15 quantum particles joined as a binary tree of depth three: bounds from springs

15 distinguishable particles of mass 1, except that number 1 has mass 4, move in the three-dimensional continuum at zero total momentum. They are bonded along 1–2, 1–3, 2–4, 2–5, 3–6, 3–7, 4–8, 4–9, 5–10, 5–11, 6–12, 6–13, 7–14, 7–15, and H = Σpᵢ²/2mᵢ + Σ_bonds v(r), with ħ = 1. Bound the ground-state energy E for v = −1/r and v = r.

Bounds are rounded outwards (lower ones down, upper ones up), and the constants in their formulas in the safe direction. Percentages come from the printed numbers.

If the kinetic energy is at least Σap², with each p conjugate to its bond, then E is at least the sum of the lowest levels e(a) of ap² + v. The naive split divides each particle's 1/2m equally among its bonds. Any springs kr²/2 on the bonds give a split that wastes nothing: if their ground state has ⟨r²⟩ = (3/2)D on a bond, then a = kD²/2 and p = Σₗ⟨rₗ·r⟩pₗ/⟨r²⟩ (optimized Hall–Post). In the tables D, a and e are rounded down in turn, and sums count each bond of a row. For k = 1 the normal modes' z = ω² solve (z − 1)⁴(z² − 4z + 1)²(z³ − 7z² + 11z − 1)(2z³ − 15z² + 28z − 9) = 0, and are 0.0968, 0.268, 0.268, 0.404, 1, 1, 1, 1, 2.19, 2.34, 3.73, 3.73, 4.71, 4.75, so Σω = ΣD ≈ 17.2.
bonds | naive a | D | a
1–2, 1–3 | 1/16 + 1/6 = 11/48 | 0.92618 | 0.42890
2–4, 2–5, 3–6, 3–7 | 1/6 + 1/6 = 1/3 | 1.18886 | 0.70669
4–8, 4–9, 5–10, 5–11, 6–12, 6–13, 7–14, 7–15 | 1/6 + 1/2 = 2/3 | 1.32499 | 0.87779

For v = −1/r, scaling gives e(a) = −0.25/a. The best springs obey k ∝ 1/D^(3/2), solved by iteration (0.2 s) and rounded.
bond | naive e | e at k = 1 | tuned k | D | a | e
1–2 (×2) | −1.0910 | −0.5829 | 1 | 1.0018 | 0.5018 | −0.4983
2–4 (×4) | −0.7500 | −0.3538 | 0.38 | 1.9092 | 0.6925 | −0.3611
4–8 (×8) | −0.3750 | −0.2849 | 0.21 | 2.8452 | 0.8499 | −0.2942
Summing over bonds gives E ≥ −8.1820 (naive), −4.8602 (k = 1) and −4.7946 (tuned k). Parabolas α + 0.086 kr²/2 that touch v lie above it, so envelope theory gives Σα + (3/2)Σω ≤ −6.3908 + 14.5288 × √0.086, and E ≤ −2.1301. A Gaussian with variances sD has ⟨H⟩ ≤ 3.6322/s − 7.6881/√s, so E ≤ −4.0682 at s = 0.893. Write it as exp(−ρ²/4s). Any function of this hyperradius ρ sees at most −0.34593∇² − 48.928/ρ in 42 dimensions, the operator that reproduces those terms, so E ≤ −4.1167. On a tree, a product of two-body ground states has no cross terms, so E ≤ 2 e(5/8) + 12 e(1) ≤ −3.8000.
Thus −4.7946 ≤ E ≤ −4.1167. Relative to the best upper bound, the three splits fall short by 99%, 18% and 16%, and the envelope misses by 48%. Tuning the springs closes 9% of the gap left at k = 1.

For v = r, scaling gives e(a) ≥ 2.3381 a^(1/3). The best springs obey k ∝ 1/√D, solved by iteration (0.2 s) and rounded.
bond | naive e | e at k = 1 | tuned k | D | a | e
1–2 (×2) | 1.430 | 1.76325 | 1 | 0.93893 | 0.44079 | 1.77940
2–4 (×4) | 1.621 | 2.08260 | 0.86 | 1.27964 | 0.70411 | 2.08006
4–8 (×8) | 2.042 | 2.23868 | 0.8 | 1.47885 | 0.87479 | 2.23613
Summing over bonds gives E ≥ 25.680 (naive), 29.76634 (k = 1) and 29.76808 (tuned k). Parabolas α + 0.792 kr²/2 that touch v lie above it, so envelope theory gives Σα + (3/2)Σω ≤ 10.513 + 23.617 × √0.792, and E ≤ 31.531. A Gaussian with variances sD has ⟨H⟩ ≤ 5.9042/s + 25.838 √s, so E ≤ 29.854 at s = 0.593. Functions of its hyperradius see at most −0.56231∇² + 4.0107 ρ in 42 dimensions, so E ≤ 29.846. On a tree, a product of two-body ground states has no cross terms, so E ≤ 2 e(5/8) + 12 e(1) ≤ 32.056, as e(1) ≤ 2.33811.
Thus 29.76808 ≤ E ≤ 29.846. Relative to the best upper bound, the three splits fall short by 14%, 0.27% and 0.26%, and the envelope misses by 5.6%. Tuning the springs closes 2% of the gap left at k = 1.